Ground state of 19 particles with the Coulomb repulsion 1/r on an open cylinder

19 identical classical particles lie on the cylinder ρ = 1, 0 ≤ z ≤ 1 (ρ is the distance from the z axis). Each of the 171 pairs adds v = 1/r, with r the straight-line distance. Enclose the lowest energy E₀ over all configurations.

Bounds are rounded outwards (lower ones down, upper ones up). Gaps come from the printed bounds.

The tangent in r² at r = 1.62 gives v ≥ 0.92592 − 0.11761r² (rounded outwards). All points lie in a ball of squared radius 1.25, so Σ_pairs r² ≤ 451.25, and E₀ ≥ 105.2. A regular 19-gon at ρ = 1 has the distances 0.329, 0.649, 0.952, 1.228, 1.471, 1.674, 1.832, 1.939, 1.993. Unrounded, they give v = 3.038, 1.540, 1.051, 0.8141, 0.6796, 0.5973, 0.5460, 0.5158, 0.5017, so E₀ ≤ 176.4.

The best of 600 numerical descents (point group C1), with its particles grouped by place on the meridian, and with distances and energies from the unrounded positions:
particles | ρ | z | azimuths φ (°) | nearest r | Σv within
9 | 1 | 0 | 27 67 107 147 187 227 267 307 347 | 0.684 | 29.9235
10 | 1 | 1 | 0 36 72 108 144 180 216 252 288 324 | 0.618 | 38.6245
Pairs between rows add 57.8374. The total, verified and rounded up, gives E₀ ≤ 126.3854.

Let K(x, x′) = Σ_m K_m(s, s′) cos m(φ − φ′), s being the place on the meridian. If each K_m is a positive semidefinite form in a few functions of s, then Σ_ij K, with i = j included, is a sum of squares. Subtracting it and sharing the one-body terms among the pairs gives E₀ ≥ 171 min [v − 2K(x, x′) + W(x) + W(x′)] with W = −K(x, x)/18. With functions adapted to the trial configuration above, a semidefinite program picks K at sampled positions, and the minimum is then bounded rigorously on small cells that cover all positions. Its dual, the relaxed optimum, is a pair distribution that no configuration need have. The table gives its (uncertified) particle count and mean z in zones cut midway between the rows above. Gaps are relative to 19a|v′(a)| = 30.7, with a = 0.618 the median nearest distance.
functions for m = 0, 1, … | relaxed optimum | lower bound | gap | seconds
3 2 1 1 | 9.65 at ≈0, 9.35 at 1 | 116.0 | 34% | 5.1
4 2 2 2 2 1 | 9.53 at 0.01, 9.47 at 0.99 | 124.27 | 6.9% | 5.8
5 4 3 3 3 3 2 2 | 9.5 at ≈0, 9.5 at 1 | 126.188 | 0.64% | 7.2
6 5 5 5 5 4 4 4 3 3 2 2 | 9.5 at ≈0, 9.5 at 1 | 126.241 | 0.47% | 6.2
8 7 7 7 7 6 6 6 6 5 5 4 4 3 3 2 | 9.5 at ≈0, 9.5 at 1 | 126.2494 | 0.44% | 13

A harmonic costs nothing on a thin ring where its own sum vanishes. On the trial's largest row, the unrounded angles give Σ_ij cos m(φ − φ′) = 1×10⁻⁵, 0, 0, 0, 0, 0, 0, 0, 0.0008, 100, 0.001, 3×10⁻⁸, 0, 0 for m = 1 to 14. Of the best kernel's gap of 0.1360 (with shares from unrounded values), 80% is the trial's Σ_ij K, led by m = 0 (79%). Passing from sampled positions to whole cells loses 3%, and the rest is pairs above the minimum.

The number n of particles with z < 0.5 is 9 in the trial and 9.5 in the best kernel's relaxed optimum. Once n is fixed, pairs with two, one or no particles there can have separate minima. For n = 9 a new kernel gives 36 × 0.6991126 + 90 × 0.7396359 + 45 × 0.7699301 ≥ 126.3821. One more kernel is made for n = 0 to 8 together and one for n = 10 to 19 together (28 s in all), and each n takes the best bound from any kernel, the earlier ones included:
n | E, at least
0 to 6 | 130.0991
7 | 128.9050
8 | 127.5228
9 | 126.3821
10 | 126.3830
11 | 126.9969
12 to 19 | 127.5812
Bounds above 126.3854 rule out all but n = 9 and 10 for a ground state. In all, 126.3821 ≤ E₀ ≤ 126.3854, a gap of 0.011% against the tangent's 69%.